Three proposed lower bounds for 4 spin-polarized electrons in a 2D trap

In the 2D continuum and in oscillator units, 4 spin-polarized electrons have H = Σ (pᵢ² + rᵢ²)/2 + Σ 0.3/rᵢⱼ, with six pairs. E is the lowest energy.
Test these claims.
(a) The oscillator shells give at least 8, and by convexity the classical potential energy is at least 2.7/1.2^(1/3), so E ≥ 8 + 2.7/1.2^(1/3).
(b) The ground state without repulsion, at 8, has a mean rᵢⱼ² of 14/3. By Jensen's inequality E ≥ 8 + 1.8/√(14/3).
(c) Use 1/r ≥ 3/(2·2.3) − r²/(2·2.3³). Each electron's 3 partners reduce its spring constant by 0.9/2.3³, and the terms rᵢ·rⱼ average to zero, so E ≥ 8·√(1 − 0.9/2.3³) + 2.7/2.3.

Final and intermediate bounds are rounded outwards (lower ones down, upper ones up) unless marked otherwise, with their coefficients rounded in the safe direction. The gap comes from the printed bounds.

1. A determinant. Fill the unit oscillator's orbitals, labelled by right and left circular quanta: (0,0) (1,0) (0,1) (2,0) for all spins parallel. The pair distribution follows from the form factors ⟨a|e^(ik·r)|b⟩, quoted without e^(−x/2), where x = k²/2. Each mode contributes the Laguerre polynomial Lₙ(y) on the diagonal, and the squared modulus (m!/n!)y^(n−m)[Lₘ^(n−m)(y)]² between m < n quanta, with y = x/2. The squared form factors between different orbitals are x/2 for (0,0)(1,0), (0,0)(0,1); x²/8 for (0,0)(2,0); x²/4 for (1,0)(0,1); x − x²/2 + x³/16 for (1,0)(2,0); x³/16 for (0,1)(2,0).
The diagonal form factors sum to 4 − 2x + x²/8, whose square is 16 − 16x + 5x² − x³/2 + x⁴/64.
Exchange removes the sum of all squared moduli, 4 + 3x²/2 + x⁴/64.
Halving the rest, Σ⟨e^(ik·rᵢⱼ)⟩ = (6 − 8x + 7x²/4 − x³/4)e^(−x). By Fourier transformation, xʲe^(−x) adds to ⟨rˢ⟩ the Gaussian's value times (−s/2)(1 − s/2)…(j − 1 − s/2).
In Σ⟨1/rᵢⱼ⟩ the powers of x count as 1, 1/2, 3/4, 15/8 times √(π/2), which gives (6 − 4 + 21/16 − 15/32)·√(π/2) ≤ 3.5642.
No particle can lose a quantum, so the centre of mass is in its ground state, and the relative motion has the oscillator energy 4 + 3 = 7, half of it kinetic.

2. The upper bound. Stretching only the relative coordinates by t gives ⟨H⟩ ≤ 1 + 7/(2t²) + 7t²/2 + 1.0693/t. At t = 1.04, E ≤ 9.0498.

3. A bound that holds. 1/r is convex in r², so 1/r ≥ 3/(2d) − r²/(2d³) for any d > 0, which leaves a solvable oscillator. The sum of rᵢⱼ² is the particle number times the sum of squared distances from the centre of mass, so only the relative modes soften, to a frequency Ω. Here Ω² = 1 − 1.2/d³ and the constant is 2.7/d. Filling shells, the relative modes give at least 7Ω. At and near the optimized d:
d = 2: Ω = √(1 − 1.2/2³) ≥ 0.9219 and E ≥ 1 + 7·0.9219 + 2.7/2 = 8.8033
d = 2.2: Ω = √(1 − 1.2/2.2³) ≥ 0.9419 and E ≥ 1 + 7·0.9419 + 2.7/2.2 ≥ 8.8205
d = 2.8: Ω = √(1 − 1.2/2.8³) ≥ 0.9722 and E ≥ 1 + 7·0.9722 + 2.7/2.8 ≥ 8.7696

4. The claims.
(a) comes to 10.5407 (rounded down), and is false: the trial state lies at least 1.4909 below it. Both numbers use the whole trap.
(b) comes to about 8.8332, which the bounds here don't decide. The argument fails. Jensen's inequality needs the mean rᵢⱼ² of the interacting state, which is free to expand.
(c) comes to about 8.8723, which the bounds here don't decide. The argument fails. Σ rᵢ·rⱼ over pairs can be as low as −Σ rᵢ²/2, which replaces 3 by 4 for the relative modes.

Result: 8.8205 ≤ E ≤ 9.0498. The gap is 21.8% of the trial energy's rise above the free level, 9.0498 − 8 = 1.0498.